Is there a gap in a qutrit chain with the move 11 ↔ 20?

Each site of an infinite chain has the states |0⟩, |1⟩, |2⟩, and H = Σhᵢ, where hᵢ acts on 2 consecutive sites as P₁ + 2P₂, with orthogonal projectors on
P₁: 2|11⟩ − |20⟩
P₂: the span of |12⟩, |21⟩, |22⟩
Bound Δ, the infimum of the positive spectrum over all finite defects and domain walls between zero-energy states.

All bounds are rounded outwards (lower ones down, upper ones up). The percentage width comes from the printed bounds.

The moves conserve the count N(1) + 2N(2). Up to period 3, the repeating patterns on which no term acts are 0, 01 and 001.

Upper bounds. H maps a finite defect in such patterns only to other shapes and positions of it, and any positive level among these is at least Δ. A search of thousands of defects for low levels gave these examples:
- …000 22 000… and …000 211 000… form a closed class, which stays in place. On it 5H = [[11,−2], [−2,14]]. Here the lowest level is 2.
- …000 2 000… and …000 11 000… form a closed class, which stays in place. On it 5H = [[1,−2], [−2,4]]. Here there is 1 zero mode, and the next level is 1.
- …000 12 000…, …000 111 000… and …000 201 000… form a closed class, which stays in place. On it 5H = [[11,−2,0], [−2,8,−2], [0,−2,1]]. Here the lowest level is at most 0.0885537, a root of 25x³ − 100x² + 99x − 8.

On 3 sites, h₁+h₂ splits the strings on which it acts into connected classes:
011 020 (and 1 more with this spectrum): [[4,−2], [−2,1]]/5, eigenvalues 0, 1
012 (and 3 more with this spectrum): 2
111 120 201: [[8,−2,−2], [−2,11,0], [−2,0,1]]/5, characteristic polynomial 25x³ − 100x² + 99x − 8, eigenvalues 0.0886, 1.50, 2.42
112 202: [[14,−2], [−2,1]]/5, characteristic polynomial 5x² − 15x + 2, eigenvalues (15 − √185)/10, (15 + √185)/10
121 (and 4 more with this spectrum): 4
211 220: [[14,−2], [−2,11]]/5, eigenvalues 2, 3

Lower bounds. Let εₘ be the least nonzero level of m consecutive terms with open ends. Terms more than 1 apart commute, so their products are ≥ 0, and ‖h‖ ≤ 2. Squaring the block and adding its translates, as Knabe did, then gives Δ ≥ (mεₘ − 2)/(m − 1), which no length below makes positive. More flexibly, a semidefinite program makes Σᵢⱼhᵢhⱼ/(m − |i − j|) − γΣhᵢ/m + Y⊗1 − 1⊗Y ≥ 0 on the block, where Y acts on the excited states of m − 1 terms, within each class of strings that they connect. Over all translates Y cancels and only distant products are missing, so H² ≥ γH and Δ ≥ γ.
m | largest matrix | εₘ ≥ | in the class of | unknowns in Y | γ | seconds
2 | 3 | 0.0885 | 111 | 4 | fails (≈ −0.94) | 0.02
3 | 5 | 0.0885 | 0111 | 23 | 0.0885536 | 0.1
4 | 8 | 0.0885 | 00111 | – | not run | 0.03
5 | 13 | 0.0885 | 000111 | – | not run | 0.1
6 | 21 | 0.0885 | 0000111 | – | not run | 0.2

What mattered at m = 3. Each version of that inequality is limited by a worst block state (uncertified), whose products at distance 0, 1, … add up to about the best γ, in units of its energy. With Y = 0 it has ≈0, 63, 37% of its energy on successive terms, whereas Y forces equal shares.
version | % of its energy in the leading parts of h | products by distance | γ
Y = 0 | P₁: 63, P₂: 37 | 1.373, −1.835, ≈0 | none
no products beyond distance 1 | P₁: 66, P₂: 34 | 1.3350, −1.2476 | 0.0874
full | P₁: 94, P₂: 6 | 1.0582, −0.9697, ≈0 | 0.0885536

So 0.0885536 ≤ Δ ≤ 0.0885537, a width of under 0.001% of the upper bound.